Three-index conditions on a few orbitals: the triplet N⁻ ion, (6e, 8o)

H is the Coulomb Hamiltonian of 6 electrons in the 8 natural orbitals of a ³B₂g CASSCF/6-31G solution, with 1 inner orbital (1 ag) kept full. This finite model is defined by its integrals in double precision, and its lower bounds say nothing about the continuum.

Orbitals (D2h labels; outer means beyond the valence shells):
1 (ag): 2s
2 (b₂u), 3 (b₁u), 4 (b₃u): 2p
5 (b₂u): outer p
6 (ag): outer s
7 (b₁u), 8 (b₃u): outer p

The determinant Φ with occupations |22110000⟩ and unpaired spins up lies at −54.2654 hartree. E is H's lowest triplet eigenvalue, in millihartree (mEh) from there, and −E will be called the correlation energy. On which orbitals must T1 and T2′ be imposed to mend the DQG lower bound?

Energy bounds are rounded outwards (lower ones down, upper ones up). The gaps and percentages that follow come from the printed numbers.

⟨H⟩ is linear in the one- and two-electron density matrices (the moments), so its minimum under conditions that every state obeys is a lower bound, here certified in interval arithmetic. The minimizing moments are called the optimum. With annihilators a, occupations n = a†a and their total N, ⟨B†B⟩ ≥ 0 for any linear combination B of monomials aa (D), a†a† (Q) or a†a (G). For aaa (T1) or a†aa (T2), the three-electron terms cancel in ⟨B†B + BB†⟩ ≥ 0. T2′ is ⟨B†B + CC†⟩ ≥ 0, where C is of type a†aa and B adds single annihilators to it. With S_z = S = 1, the sum rules are ⟨X(N↑ − 4)⟩ = ⟨X(N↓ − 2)⟩ = ⟨XS₊⟩ = 0 for X = 1 or a†a.

Full CI (192 ³B₂g functions) gives a state Ψ with the leading weights |22110000⟩ 0.974, |11111100⟩ 0.0042, |20112000⟩ 0.0041, |21011010⟩ 0.0035, |21101001⟩ 0.0035, |12010110⟩ 0.0021 and occupations 1.985, 1.978, 0.993, 0.993, 0.021, 0.012, 0.008, 0.008. Another triplet has practically the same energy, so an optimum may resemble a mixture of states more than Ψ. Ψ proves E ≤ −62.536 and is numerically exact, so a lower bound's gap to that is its own slack. DQG gives E ≥ −73.77 in 0.2 s, a gap of 11.234 mEh, or 18% of the correlation energy.

Restricted to k orbitals, T1 and T2′ are matrices with one row for each operator, or C(2k,3) + 2k C(2k,2) + 2k rows. The DQG optimum, with (uncertified) occupations 1.980, 1.319, 1.319, 1.319, 0.015, 0.015, 0.016, 0.016, violates them by over 10⁻⁵ on 4 of the 28 pairs, 24 of the 56 triples and 54 of the 70 quadruples of orbitals. An eigenvalue is the least value of a condition's mean square over B with coefficients of norm 1. Each line below adds the conditions on one of the most violated sets to DQG, or on all sets of a size at once, as separate matrices.
orbitals | rows | lowest eigenvalue | E ≥ | DQG gap closed
{2,5} | 32 | −0.00069 | −73.76 | 0.1%
{3,7} | 32 | −0.00069 | −73.76 | 0.1%
{1,2,5} | 116 | −0.0013 | −73.70 | 0.6%
{1,3,7} | 116 | −0.0013 | −73.70 | 0.6%
{1,4,8} | 116 | −0.0013 | −73.70 | 0.6%
{1,2,5,6} | 288 | −0.0045 | −72.39 | 12%
{1,3,6,7} | 288 | −0.0045 | −72.39 | 12%
{1,4,6,8} | 288 | −0.0045 | −72.39 | 12%
{1,2,3,5} | 288 | −0.0013 | −73.69 | 0.7%
all pairs | 896 | – | −73.72 | 0.4%
all triples | 6496 | – | −73.35 | 3.7%

Now grow the best of those quadruples, 1 [2s], 3 [2p], 6 [outer s] and 7 [outer p], by adding each time the orbital that exposes the lowest eigenvalue. The DQG optimum violates T1 on the set. Take B₁ = a₇↓a₇↑a₆↑ and B₂ = a₇↑a₃↑a₁↓ (braces are anticommutators).
rounded mean of | Ψ | DQG
{B₁†, B₁} = n₆↑n₇↑n₇↓ + (1−n₆↑)(1−n₇↑)(1−n₇↓) = 1 − n₆↑ − n₇↑ − n₇↓ + n₆↑n₇↑ + n₆↑n₇↓ + n₇↑n₇↓ | 0.9870 | 0.9844
{B₂†, B₂} = n₁↓n₃↑n₇↑ + (1−n₁↓)(1−n₃↑)(1−n₇↑) | 0.0006 | 0.0002
{B₁†, B₂} = −[n₇↑ + (1−n₇↑)]a†₆↑a†₇↓a₃↑a₁↓ = −a†₆↑a†₇↓a₃↑a₁↓ | 0.0180 | 0.0320
In the last column the cross term's size exceeds the Cauchy–Schwarz limit √(0.9844×0.0002) = 0.0140. For B = B₁ − 20B₂, ⟨B†B + BB†⟩ = 0.9844 + 400×0.0002 − 40×0.0320 = −0.2156, against 0.5070 in Ψ.
The DQG optimum violates T2′ on the set. Take B₁ = a†₁↓a₆↑a₃↑ and B₂ = a†₁↓a₇↑a₁↑.
rounded mean of | Ψ | DQG
{B₁†, B₁} = (1−n₁↓)n₃↑n₆↑ + n₁↓(1−n₃↑)(1−n₆↑) = n₁↓ − n₁↓n₃↑ − n₁↓n₆↑ + n₃↑n₆↑ | 0.0070 | 0.0092
{B₂†, B₂} = n₁↑(1−n₁↓)n₇↑ + (1−n₁↑)n₁↓(1−n₇↑) | 0.0043 | 0.0014
{B₁†, B₂} = [(1−n₁↓) + n₁↓]a†₃↑a†₆↑a₇↑a₁↑ = a†₃↑a†₆↑a₇↑a₁↑ | 0.0044 | 0.0051
In the last column the cross term's size exceeds the Cauchy–Schwarz limit √(0.0092×0.0014) = 0.0036. For B = B₁ − 2B₂, ⟨B†B + BB†⟩ = 0.0092 + 4×0.0014 − 4×0.0051 = −0.0056, against 0.0066 in Ψ. With 288 rows on {1,3,6,7} (0.3 s), E ≥ −72.39: 12% of the DQG gap is closed.

Adding orbital 2, 4, 5 or 8 would expose an eigenvalue of −0.00050, −0.00058, −0.00080 or −0.00078, so 5 [outer p] is next. The previous optimum violates T2′ on the enlarged set. Take B₁ = a†₆↓a₅↑a₁↑, B₂ = a†₅↓a₇↑a₃↑ and B₃ = a†₅↓a₆↑a₁↑, with {B₁†, B₂} = 0.
rounded mean of | Ψ | optimum
{B₁†, B₁} = n₁↑n₅↑(1−n₆↓) + (1−n₁↑)(1−n₅↑)n₆↓ = n₆↓ + n₁↑n₅↑ − n₁↑n₆↓ − n₅↑n₆↓ | 0.00848 | 0.00655
{B₂†, B₂} = n₃↑(1−n₅↓)n₇↑ + (1−n₃↑)n₅↓(1−n₇↑) | 0.00071 | 0.00166
{B₃†, B₃} = n₁↑(1−n₅↓)n₆↑ + (1−n₁↑)n₅↓(1−n₆↑) | 0.00182 | 0.00070
{B₁†, B₃} = −[n₁↑ + (1−n₁↑)]a†₅↑a†₅↓a₆↓a₆↑ = −a†₅↑a†₅↓a₆↓a₆↑ | −0.00181 | −0.00185
{B₂†, B₃} = [(1−n₅↓) + n₅↓]a†₃↑a†₇↑a₆↑a₁↑ = a†₃↑a†₇↑a₆↑a₁↑ | 0.00059 | 0.00124
For B = B₁ − 2B₂ + 3B₃, the last column gives ⟨B†B + BB†⟩ = 0.00655 + 4×0.00166 + 9×0.00070 − 6×0.00185 − 12×0.00124 = −0.00649, against 0.00976 in Ψ. With 580 rows on {1,3,5,6,7} (0.4 s), E ≥ −72.19: 14% of the DQG gap is closed.

Adding orbital 2, 4 or 8 would expose an eigenvalue of −0.0038, −0.00073 or −0.0013, so 2 [2p] is next. The previous optimum violates T1 on the enlarged set. Take B₁ = a₆↑a₅↓a₅↑ and B₂ = a₅↑a₂↑a₁↓.
rounded mean of | Ψ | optimum
{B₁†, B₁} = n₅↑n₅↓n₆↑ + (1−n₅↑)(1−n₅↓)(1−n₆↑) = 1 − n₅↑ − n₅↓ − n₆↑ + n₅↑n₅↓ + n₅↑n₆↑ + n₅↓n₆↑ | 0.9798 | 0.9847
{B₂†, B₂} = n₁↓n₂↑n₅↑ + (1−n₁↓)(1−n₂↑)(1−n₅↑) | 0.0014 | 0.0002
{B₁†, B₂} = [n₅↑ + (1−n₅↑)]a†₅↓a†₆↑a₂↑a₁↓ = a†₅↓a†₆↑a₂↑a₁↓ | 0.0202 | 0.0305
In the last column the cross term's size exceeds the Cauchy–Schwarz limit √(0.9847×0.0002) = 0.0140. For B = B₁ − 21B₂, ⟨B†B + BB†⟩ = 0.9847 + 441×0.0002 − 42×0.0305 = −0.2081, against 0.7488 in Ψ.
The previous optimum violates T2′ on the enlarged set. Take B₁ = a†₂↓a₂↑a₁↑ and B₂ = a†₁↓a₅↑a₂↑.
rounded mean of | Ψ | optimum
{B₁†, B₁} = n₁↑n₂↑(1−n₂↓) + (1−n₁↑)(1−n₂↑)n₂↓ = n₂↓ + n₁↑n₂↑ − n₁↑n₂↓ − n₂↑n₂↓ | 0.0058 | 0.6721
{B₂†, B₂} = (1−n₁↓)n₂↑n₅↑ + n₁↓(1−n₂↑)(1−n₅↑) | 0.0008 | 0.0004
{B₁†, B₂} = −[n₂↑ + (1−n₂↑)]a†₁↑a†₁↓a₅↑a₂↓ = −a†₁↑a†₁↓a₅↑a₂↓ | 0.0002 | 0.0269
In the last column the cross term's size exceeds the Cauchy–Schwarz limit √(0.6721×0.0004) = 0.0164. For B = B₁ − 17B₂, ⟨B†B + BB†⟩ = 0.6721 + 289×0.0004 − 34×0.0269 = −0.1269, against 0.2302 in Ψ. With 1,024 rows on {1,2,3,5,6,7} (0.8 s), E ≥ −70.03: 33% of the DQG gap is closed.

Adding orbital 4 or 8 would expose an eigenvalue of −0.0012 or −0.0013, so 8 [outer p] is next. The previous optimum violates T1 on the enlarged set. Take B₁ = a₈↓a₈↑a₁↑, B₂ = a₆↓a₆↑a₁↑, B₃ = a₇↑a₆↓a₃↑ and B₄ = a₆↓a₅↑a₂↑, with {B₁†, B₃} = {B₁†, B₄} = 0.
rounded mean of | Ψ | optimum
{B₁†, B₁} = n₁↑n₈↑n₈↓ + (1−n₁↑)(1−n₈↑)(1−n₈↓) = 1 − n₁↑ − n₈↑ − n₈↓ + n₁↑n₈↑ + n₁↑n₈↓ + n₈↑n₈↓ | 0.004686 | 0.005251
{B₂†, B₂} = n₁↑n₆↑n₆↓ + (1−n₁↑)(1−n₆↑)(1−n₆↓) | 0.001976 | 0.002745
{B₃†, B₃} = n₃↑n₆↓n₇↑ + (1−n₃↑)(1−n₆↓)(1−n₇↑) | 0.000893 | 0.001029
{B₄†, B₄} = n₂↑n₅↑n₆↓ + (1−n₂↑)(1−n₅↑)(1−n₆↓) | 0.000907 | 0.001029
{B₁†, B₂} = [n₁↑ + (1−n₁↑)]a†₈↑a†₈↓a₆↓a₆↑ = a†₈↑a†₈↓a₆↓a₆↑ | 0.000561 | 0.001958
{B₂†, B₃} = −[n₆↓ + (1−n₆↓)]a†₁↑a†₆↑a₇↑a₃↑ = −a†₁↑a†₆↑a₇↑a₃↑ | −0.000588 | −0.001055
{B₂†, B₄} = [n₆↓ + (1−n₆↓)]a†₁↑a†₆↑a₅↑a₂↑ = a†₁↑a†₆↑a₅↑a₂↑ | 0.000709 | 0.001055
{B₃†, B₄} = −[n₆↓ + (1−n₆↓)]a†₃↑a†₇↑a₅↑a₂↑ = −a†₃↑a†₇↑a₅↑a₂↑ | 0.000136 | 0.000046
For B = B₁ − 2B₂ − 2B₃ + 2B₄, the last column gives ⟨B†B + BB†⟩ = 0.005251 + 4×0.002745 + 4×0.001029 + 4×0.001029 − 4×0.001958 − 8×0.001055 − 8×0.001055 − 8×0.000046 = −0.000617, against 0.006082 in Ψ.
The previous optimum violates T2′ on the enlarged set. Take B₁ = a†₆↓a₈↑a₁↑, B₂ = a†₈↓a₆↑a₁↑, B₃ = a†₈↓a₇↑a₃↑ and B₄ = a†₈↓a₅↑a₂↑, with {B₁†, B₃} = {B₁†, B₄} = 0.
rounded mean of | Ψ | optimum
{B₁†, B₁} = n₁↑(1−n₆↓)n₈↑ + (1−n₁↑)n₆↓(1−n₈↑) = n₆↓ − n₁↑n₆↓ + n₁↑n₈↑ − n₆↓n₈↑ | 0.00617 | 0.00621
{B₂†, B₂} = n₁↑n₆↑(1−n₈↓) + (1−n₁↑)(1−n₆↑)n₈↓ | 0.00188 | 0.00151
{B₃†, B₃} = n₃↑n₇↑(1−n₈↓) + (1−n₃↑)(1−n₇↑)n₈↓ | 0.00071 | 0.00145
{B₄†, B₄} = n₂↑n₅↑(1−n₈↓) + (1−n₂↑)(1−n₅↑)n₈↓ | 0.00115 | 0.00145
{B₁†, B₂} = −[n₁↑ + (1−n₁↑)]a†₈↑a†₈↓a₆↓a₆↑ = −a†₈↑a†₈↓a₆↓a₆↑ | −0.00056 | −0.00196
{B₂†, B₃} = [(1−n₈↓) + n₈↓]a†₁↑a†₆↑a₇↑a₃↑ = a†₁↑a†₆↑a₇↑a₃↑ | 0.00059 | 0.00105
{B₂†, B₄} = [(1−n₈↓) + n₈↓]a†₁↑a†₆↑a₅↑a₂↑ = a†₁↑a†₆↑a₅↑a₂↑ | 0.00071 | 0.00105
{B₃†, B₄} = [(1−n₈↓) + n₈↓]a†₃↑a†₇↑a₅↑a₂↑ = a†₃↑a†₇↑a₅↑a₂↑ | −0.00014 | −0.00005
For B = B₁ + 3B₂ − 2B₃ − 2B₄, the last column gives ⟨B†B + BB†⟩ = 0.00621 + 9×0.00151 + 4×0.00145 + 4×0.00145 − 6×0.00196 − 12×0.00105 − 12×0.00105 − 8×0.00005 = −0.00596, against 0.01045 in Ψ. With 1,652 rows on {1,2,3,5,6,7,8} (1.2 s), E ≥ −69.00: 42% of the DQG gap is closed.

Orbital 4 [2p] comes last. With 2,496 rows on {1,2,3,4,5,6,7,8} (2.4 s), E ≥ −62.912: 97% of the DQG gap is closed, and 0.376 mEh (0.60% of the correlation energy) is left.

Leaving one orbital out loses part of the full gain, from DQG to T1 and T2′ on all orbitals:
orbital | occupation in Ψ | E ≥ | share of the full gain lost
1 [2s] | 1.985 | −70.93 | 74%
2 [2p] | 1.978 | −68.85 | 55%
3 [2p] | 0.993 | −69.00 | 56%
4 [2p] | 0.993 | −69.00 | 56%
5 [outer p] | 0.021 | −69.28 | 59%
6 [outer s] | 0.012 | −70.86 | 73%
7 [outer p] | 0.008 | −69.29 | 59%
8 [outer p] | 0.008 | −69.29 | 59%